Certified bond orders and spin correlations of butalene in the Hubbard model

The molecule is C₆H₄, with the SMILES C1=CC2=C1C=C2. Its six carbons, numbered in that order, have one π orbital each, and the seven bonds are 1–2–3–4–5–6, 1–4 and 3–6. The Hamiltonian is H = −t Σ hᵢⱼ + U Σ nᵢ↑nᵢ↓, where hᵢⱼ = Σσ (c†ᵢσ cⱼσ + h.c.) hops along a bond. Here t = 1 and U = 4, so energies are in units of t.

Consider the lowest state of this finite lattice model with six π electrons and total spin S = Sᶻ = 0, or the equal mixture if there are several. We bound its expectation values of nine local operators X, such as h₁₄, n₁↑n₁↓ and S₁·S₄. A bond's order is ⟨hᵢⱼ⟩/2.

Bounds are rounded outwards (lower ones down, upper ones up). Ratios and percentages come from the printed numbers.

The Hückel levels are ±2.414, ±1 and ±0.414, so six free electrons close a shell below a gap of 0.828. Atom by atom, the frontier orbitals are (0.35, −0.35, −0.50, 0.50, 0.35, −0.35) at −0.414 and (0.35, 0.35, −0.50, −0.50, 0.35, 0.35) at 0.414. A Lanczos vector of spin 0 over 400 determinants shows that the lowest singlet has ⟨H⟩ ≤ −3.6192, against −3.0356 for the best determinant found, a correlation energy of 0.5836. So that singlet's ⟨X⟩ lies between the least and greatest values over all moments that obey its ceiling on ⟨H⟩, make ⟨A†B⟩ a positive semidefinite matrix, and have ⟨A†Z⟩ = 0 for Z = Σnᵢ − 6 and the total Sᶻ and S⁺. They are also invariant under spin rotations, particle–hole conjugation and the four permutations of the atoms that preserve H. A and B run over 1, cᵢσ, nᵢ, nᵢ↑nᵢ↓, cᵢ↑cᵢ↓ and the spins Sᵢ and the families below, together with adjoints, spin-rotated images and i ↔ j.

level | added | moments | ⟨H⟩ ≥ | room under the ceiling | room/correlation energy | seconds for all X
1 | nᵢ↓cᵢ↑ on the 6 atoms | 37 | −4.2195 | 0.6003 | 103% | 1.0
2 | Sᶻᵢcⱼ↑ + S⁻ᵢcⱼ↓ on the 7 bonds; Sᶻᵢcₖ↑ + S⁻ᵢcₖ↓ on the 6 pairs i, k two bonds apart | 96 | −3.7370 | 0.1178 | 20% | 1.4
3 | c†ᵢσ cⱼσ′ and cᵢσ cⱼσ′ on the 7 bonds; c†ⱼ↓cᵢ↑cᵢ↓ on the 7 bonds; nᵢcⱼ↑ on the 7 bonds; the spin-½ parts of c†cc, one factor per atom, on the 10 connected triples | 373 | −3.6398 | 0.0206 | 3.5% | 7.2
4 | stationarity conditions, ⟨[H, A†B]⟩ = 0, true of any eigenstate, for A and B of the form cᵢ↑ or nᵢ↓cᵢ↑ | 373 | −3.6396 | 0.0204 | 3.5% | 7.5

Each end of each interval on ⟨X⟩ has its own verified certificate.

X | free electrons | level 1 | level 2 | level 3 | level 4 | symmetry-averaged trial state
h₁₂ | 1.000 | [0.21, 1.59] | [0.60, 1.19] | [0.741, 1.006] | [0.797, 0.960] | 0.882
h₁₄ | 1.414 | [0.37, 1.33] | [0.69, 1.17] | [0.836, 1.049] | [0.861, 1.023] | 0.947
h₃₄ | 0.000 | [−0.50, 1.49] | [−0.10, 0.85] | [0.175, 0.571] | [0.260, 0.482] | 0.363
h₁₄ − h₃₄ | 1.414 | [−1.02, 1.63] | [−0.10, 1.18] | [0.297, 0.837] | [0.384, 0.753] | 0.584
n₁↑n₁↓ | 0.250 | [0.024, 0.170] | [0.060, 0.129] | [0.0772, 0.1072] | [0.0855, 0.1005] | 0.0932
n₃↑n₃↓ | 0.250 | [0.022, 0.214] | [0.064, 0.144] | [0.0834, 0.1185] | [0.0939, 0.1090] | 0.1005
S₁·S₄ | −0.187 | [−0.70, 0.70] | [−0.403, −0.246] | [−0.376, −0.313] | [−0.369, −0.316] | −0.347
S₁·S₅ | 0.000 | [−0.72, 0.72] | [−0.08, 0.19] | [0.093, 0.162] | [0.096, 0.157] | 0.141
S₃·S₄ | 0.000 | [−0.72, 0.72] | [−0.40, 0.06] | [−0.269, −0.082] | [−0.265, −0.082] | −0.180

Level 1 proves that the interaction lowers ⟨n₁↑n₁↓⟩ and that the interaction lowers ⟨n₃↑n₃↓⟩. Level 2 proves that the interaction lowers ⟨S₁·S₄⟩. Level 3 proves that bond 1–4 has a higher order than 3–4 and that the spins on atoms 1 and 5 are ferromagnetically correlated. Subtracting level 4's intervals of h₁₄ and h₃₄ would give [0.379, 0.763], 1.04 times as wide as bounding the difference itself. Stationarity narrows the intervals by 2% for S₃·S₄ up to 57% for n₃↑n₃↓.

A worse trial state raises the ceiling. At level 3 the interval for h₃₄ then grows like this:

ceiling raised by | room | interval | width/√room
0 | 0.0206 | [0.175, 0.571] | 2.8
0.02 | 0.0406 | [0.098, 0.654] | 2.8
0.06 | 0.0806 | [−0.009, 0.774] | 2.8
0.3 | 0.3206 | [−0.362, 1.199] | 2.8

From the first row to the third, the width goes as the room to the power 0.50, near the ½ expected if the least energy at fixed ⟨X⟩ is quadratic in ⟨X⟩.